An exciton moving across a magnetic field

An electron and a hole with mass ratio m_h/m_e = 3 have pseudomomentum K = 0.5 across a field B = 1, which puts their guiding centres K/B = 0.5 apart. In units with reduced mass and Coulomb coupling 1, their relative motion has H = ½(p + A)² + 0.09375(x − 0.5)² + 0.09375y² − 1/r, with A = (−0.25y, 0.25x, 0). Enclose E, the lowest level with even parity under z → −z, in the 3D continuum.

Bounds, including intermediate ones, are rounded outwards (lower ones down, upper ones up). Gaps and percentages come from the printed numbers.

Expanded, H = H₀ − 1/r with H₀ = ½p² + 0.125ρ² − 0.09375x + 0.25L_z + 3/128, where ρ² = x² + y². Its normal modes have Ω⁴ − 0.625Ω² + 9/256 = 0, or Ω = 0.25 and 0.75, and motion along z is free. So its spectrum in the sector starts at E₀ = 0.5.

By the diamagnetic inequality, 0.435(p + A)² − 1/r ≥ −0.5/0.87. The rest of H is at least 0.1594, so E ≥ −0.4154. Giving 0.33p² to the attraction puts its level n = 1 at −0.5/0.66. Then H₀ − 0.33p² has Ω⁴ − 0.295Ω² + 5.063e-4 = 0, or Ω = 0.04155 and 0.5415; and a classical minimum of −11/256, so it's at least 0.2485. Together, E ≥ −0.5091. From above, the trial function e^(−λr) with nℓ, m = 1s, 0 has ⟨H⟩ = 0.5λ² − λ + 3/128 + 0.25/λ², and λ = 1.3 gives E ≤ −0.2836.

To prove E ≥ ε, show that H − ε has no negative eigenvalue. For a share t of the kinetic energy, write H − ε = [t(p² + λ²)/2 − 1/r] + W. The bracket is diagonal in the Sturmians, which are Coulomb functions with the common exponent λ and ⟨1/r⟩ = 1. Its entries are tλn − 1, with n = radial nodes + ℓ + 1, so only the first few are negative. If W ≥ 0, then W ≥ WP(PWP)⁻¹PW for any projector P (Aronszajn), and with P on a few Sturmians that leaves a finite matrix. For one function φ, with w = ⟨s, Wφ⟩ on each Sturmian s, the determinant changes sign, so that one negative eigenvalue is lifted, if ⟨φ, Wφ⟩ + Σw²/(tλn − 1) < 0. Sturmians left out of a table have w = 0.

Take t = 0.568, λ = 1.5 and ε = −0.33. Then H₀ − 0.284p² has Ω⁴ − 0.341Ω² + 0.00207025 = 0, or Ω = 0.078634 and 0.57863; and a classical minimum of −0.018286, so it's at least 0.31034. That is at least ε + tλ²/2 = 0.309, so W ≥ 0. For the single Sturmian φ with nℓ, m = 1s, 0, which L_z annihilates,
  Wφ = [0.648/r − 0.7715625 + 0.125ρ² − 0.09375x]φ.
The table has each operator's element between s and φ at λ = 1. By scaling, w is their sum with the weights −0.7715625/1.5 ≈ −0.51438, 0.125/1.5³ ≈ 0.037037 and −0.09375/1.5² ≈ −0.041667, plus 0.648 for s = φ.
s (nℓ, m) | overlap | ρ² | x | w | tλn − 1 | w²/(tλn − 1)
1s, 0 | 1 | 2 | 0 | 0.2077 | −0.148 | −0.2915
2s, 0 | −√2/2 | −3√2 | 0 | 0.2066 | 0.704 | 0.06063
2p, 1 | 0 | 0 | −1 | 0.04167 | 0.704 | 0.002466
2p, −1 | 0 | 0 | 1 | −0.04167 | 0.704 | 0.002466
3s, 0 | 0 | 2√3 | 0 | 0.1283 | 1.556 | 0.01058
3p, 1 | 0 | 0 | 1/2 | −0.02083 | 1.556 | 2.8e-4
3p, −1 | 0 | 0 | −1/2 | 0.02083 | 1.556 | 2.8e-4
3d, 0 | 0 | −√6 | 0 | −0.09072 | 1.556 | 0.005289
4s, 0 | 0 | −1 | 0 | −0.03704 | 2.408 | 5.7e-4
4d, 0 | 0 | 1 | 0 | 0.03704 | 2.408 | 5.7e-4
The last column and ⟨φ, Wφ⟩ = 0.2077 add up to −6.7e-4 < 0. That lifts the bracket's only negative entry, so E ≥ −0.33.

A mixture φ = Σ c·s does better, at t = 0.42, λ = 1.8 and ε = −0.324. Then H₀ − 0.21p² has Ω⁴ − 0.415Ω² + 0.006806 = 0, or Ω = 0.13079 and 0.63079; and a classical minimum of −0.0074574, so it's at least 0.37333. That covers ε + tλ²/2 = 0.3564. With ⟨X⟩ for ⟨s, Xφ⟩ at λ = 1.8,
  w = ⟨s, Wφ⟩ = 1.044·n·c − 1.2725625⟨1⟩ + 0.125⟨ρ²⟩ − 0.09375⟨x⟩, as L_z annihilates φ.
s (nℓ, m) | c | ⟨1⟩ | ⟨ρ²⟩ | ⟨x⟩ | w | tλn − 1 | w²/(tλn − 1)
1s, 0 | 4 | 2.6151 | 2.0992 | 0 | 1.1105 | −0.244 | −5.0541
2s, 0 | −1 | −2.68246 | −5.31045 | 0 | 0.66179 | 0.512 | 0.85540
2p, 1 | 0 | 0 | 0 | −1.8893 | 0.17712 | 0.512 | 0.061272
2p, −1 | 0 | 0 | 0 | 1.8893 | −0.17712 | 0.512 | 0.061272
3s, 0 | 0 | 0.68041 | 5.7360 | 0 | −0.14886 | 1.268 | 0.0175
3p, 1 | 0 | 0 | 0 | 1.4903 | −0.13972 | 1.268 | 0.0154
3p, −1 | 0 | 0 | 0 | −1.4903 | 0.13972 | 1.268 | 0.0154
3d, 0 | 0 | 0 | −3.1650 | 0 | −0.39563 | 1.268 | 0.12344
4s, 0 | 0 | 0 | −2.8683 | 0 | −0.35854 | 2.024 | 0.063513
4p, 1 | 0 | 0 | 0 | −0.34507 | 0.032350 | 2.024 | 5.17e-4
4p, −1 | 0 | 0 | 0 | 0.34507 | −0.032350 | 2.024 | 5.17e-4
4d, 0 | 0 | 0 | 2.1408 | 0 | 0.26760 | 2.024 | 0.0354
5s, 0 | 0 | 0 | 0.54223 | 0 | 0.067779 | 2.78 | 0.00165
5d, 0 | 0 | 0 | −0.45366 | 0 | −0.056708 | 2.78 | 0.00116
Here Σ cw = 3.780 and the last column sums to −3.802. Their total is negative, so E ≥ −0.324.

Now P takes all Sturmians with n ≤ N. The upper bound is Rayleigh–Ritz's in the same shells, with its own λ, and both are checked in interval arithmetic.
N | functions | λ | t | lower | upper | gap/binding | seconds, given λ
1 | 1 | 1.4 | 0.62 | −0.328 | −0.283 | 0.055 | 0.03
2 | 4 | 1.8 | 0.425 | −0.3192 | −0.302 | 0.021 | 0.04
3 | 10 | 1.5 | 0.559 | −0.3148 | −0.3111 | 0.0045 | 0.04
5 | 35 | 1.5 | 0.55 | −0.31363 | −0.31336 | 3.3e-4 | 0.02
7 | 84 | 2 | 0.35 | −0.313479 | −0.3134565 | 2.8e-5 | 0.04
10 | 220 | 2 | 0.35 | −0.31346431 | −0.31346395 | 4.4e-7 | 0.2
The binding energy obeys 0.81346395 ≤ E₀ − E ≤ 0.81346431, and relative gaps use its lower end. The earlier lower bounds fall short of the best upper one by 13% (diamagnetic inequality), 24% (shared kinetic energy), 2.0% (one-function projection) and 1.3% (mixture).

Perturbation theory from −1/2 adds 35/128 at first order, and −43/192 (ℓ = 0), −0.01978 (ℓ = 1) and −5/96 (ℓ = 2) at second order. Its total, −0.522, is below the best lower bound by 26% of the binding energy.

Keeping only the lowest angular momenta, at N = 7 and the same λ, with t searched afresh:
max ℓ | its weight in ψ at N = 10 (uncertified) | lower | upper
0 | 0.9856 | −0.3194 | −0.300
1 | 0.0075 | −0.3162 | −0.3063
2 | 0.0065 | −0.31366 | −0.31299
3 | 1.7e-4 | −0.31358 | −0.31322
4 | 1.4e-4 | −0.313487 | −0.313434

The best Ritz function's moments (uncertified), with the first trial's in brackets, are ⟨1/r⟩ ≈ 1.19 (1.30), ⟨x²⟩ ≈ 0.562 (0.592), ⟨y²⟩ ≈ 0.539 (0.592), ⟨z²⟩ ≈ 0.755 (0.592), ⟨x⟩ ≈ 0.123 (0) and ⟨L_z⟩ ≈ −0.00410 (0).

Other levels, bounded the same way:
sector | level | lower | upper | level − E ≥ | ≤
odd in z | 1 | 0.24530 | 0.24577 | 0.55876 | 0.55924

The sector's lowest level of H + gx is concave in g, and its slope is the mean ⟨x⟩. So the chords between lower bounds at ±g and E ≤ −0.31346395 enclose that mean.
g | lower at g | lower at −g | mean ≥ | ≤
0.03 | −0.31037034 | −0.31778425 | 0.103 | 0.145
0.003 | −0.31310041 | −0.31384046 | 0.1211 | 0.1256
0.0003 | −0.31342737 | −0.31350137 | 0.1219 | 0.1248
The exciton's velocity is dE/dK = 0.1875·(0.5 − ⟨x⟩), so 0.07035 ≤ dE/dK ≤ 0.07090, against 0.09375 without the field.